Three strictly correlated electrons in a dot of 12 squares

In the continuous plane, the density ρ is constant on unit squares, listed with their lowest corners: A (1,0) 0.3, B (2,0) 0.35, C (2,1) 0.1, D (3,1) 0.15, E (0,2) 0.3, F (1,2) 0.25, G (2,2) 0.2, H (3,2) 0.15, J (4,2) 0.15, K (1,3) 0.35, L (2,3) 0.35, M (3,3) 0.35. Pairs at distance d repel with w = 1/d. V is the least mean repulsion of any plan, a joint distribution of the 3 positions with density ρ.

Bounds on V are rounded outwards (lower ones down, upper ones up). Gaps come from the printed numbers.

With ∫rρ = (6.95, 7) and ∫r²ρ = 40.00, the mean d² of a pair is at most (40.00 − 97.3/3) ≈ 7.57, which would need a fixed centre of mass. As w is falling and convex in d², V ≥ 1.090.

A plan on cell centres becomes a continuous one, with the same distances, when all particles slide together across their cells. This one gives V ≤ 1.258:
probability | cells | d² | repulsion, rounded
0.05 | AGK | 5, 9, 2 | 0.4472 + 0.3333 + 0.7071 = 1.4876
0.15 | AHK | 8, 9, 5 | 0.3536 + 0.3333 + 0.4472 = 1.1341
0.1 | AJL | 13, 10, 5 | 0.2774 + 0.3162 + 0.4472 = 1.0408
0.25 | BFM | 5, 10, 5 | 0.4472 + 0.3162 + 0.4472 = 1.2106
0.05 | BGK | 4, 10, 2 | 0.5000 + 0.3162 + 0.7071 = 1.5233
0.05 | BKM | 10, 10, 4 | 0.3162 + 0.3162 + 0.5000 = 1.1324
0.1 | CEL | 5, 4, 5 | 0.4472 + 0.5000 + 0.4472 = 1.3944
0.15 | DEL | 10, 5, 5 | 0.3162 + 0.4472 + 0.4472 = 1.2106
0.05 | EGM | 4, 10, 2 | 0.5000 + 0.3162 + 0.7071 = 1.5233
0.05 | GJK | 4, 2, 10 | 0.5000 + 0.7071 + 0.3162 = 1.5233

For a lower bound, take any plan and round each coordinate up or down at random, independently and without bias, to a mesh of spacing h. That adds a variance of h²/6 on average, so if w″ ≤ κ the repulsion rises by at most κh²/6 for each pair and axis, or κh² in all. Lowering 1/d to (3c² − d²)/(2c³) for d < c makes κ = 2/c³. Whatever the plan, each cell's weight goes equally to its corners, giving node occupations m. So for any potential u on the nodes, the rounded plan costs at least the mesh bound, Σmu + min(repulsion − Σu), minimized over all their configurations. For h = 1 and c = 2.6, with an optimal u rounded:
y = 0, x = 1, 2, 3: m = 0.075, 0.1625, 0.0875; u = 0.001, 0.057, 0.035
y = 1, x = 1, 2, 3, 4: m = 0.075, 0.1875, 0.15, 0.0375; u = 0.138, 0.252, 0.209, 0.074
y = 2, x = 0, 1, 2, 3, 4, 5: m = 0.075, 0.1375, 0.1375, 0.15, 0.1125, 0.0375; u = 0.079, 0.273, 0.39, 0.354, 0.173, 0
y = 3, x = 0, 1, 2, 3, 4, 5: m = 0.075, 0.225, 0.2875, 0.2625, 0.1625, 0.0375; u = 0.079, 0.273, 0.376, 0.343, 0.174, 0
y = 4, x = 1, 2, 3, 4: m = 0.0875, 0.175, 0.175, 0.0875; u = 0.138, 0.253, 0.216, 0.081
Rounded down, Σmu is 0.6687 and the minimum is 0.4219, with particles at (2, 1), (5, 2) and (2, 4).

Finer meshes, with upper bounds from sliding plans across cells of side h (the best of which stands for V in gap/V), give
h | nodes | c | mesh bound | κh², rounded up | V ≥ | V ≤ | gap/V | time
1 | 23 | 2.6 | 1.090 | 0.114 | 0.976 | 1.258 | 24% | 0.03 s
1/2 | 69 | 2.3 | 1.146 | 0.042 | 1.104 | 1.200 | 8.1% | 0.06 s
1/3 | 139 | 2.2 | 1.159 | 0.021 | 1.138 | 1.191 | 4.5% | 0.3 s
1/4 | 233 | 2.1 | 1.168 | 0.014 | 1.154 | 1.188 | 2.9% | 2 s
1/6 | 493 | 2.1 | 1.1698 | 0.0060 | 1.1638 | 1.1852 | 1.8% | 12 s

Averages over the finest plan (uncertified):
one electron in | the others' centre | nearest neighbour
A, around (1.5, 0.5) | (2.7, 3.0) | 2.6
B, around (2.5, 0.5) | (2.2, 3.1) | 2.5
C, around (2.5, 1.5) | (2.2, 3.2) | 2.2
D, around (3.5, 1.5) | (1.7, 2.9) | 2.3
E, around (0.5, 2.5) | (2.9, 2.4) | 2.3
F, around (1.5, 2.5) | (3.0, 2.2) | 2.1
G, around (2.5, 2.5) | (2.1, 2.3) | 2.0
H, around (3.5, 2.5) | (1.6, 2.1) | 2.1
J, around (4.5, 2.5) | (1.8, 2.4) | 2.5
K, around (1.5, 3.5) | (2.7, 1.7) | 2.1
L, around (2.5, 3.5) | (2.2, 1.8) | 2.2
M, around (3.5, 3.5) | (1.9, 1.8) | 2.2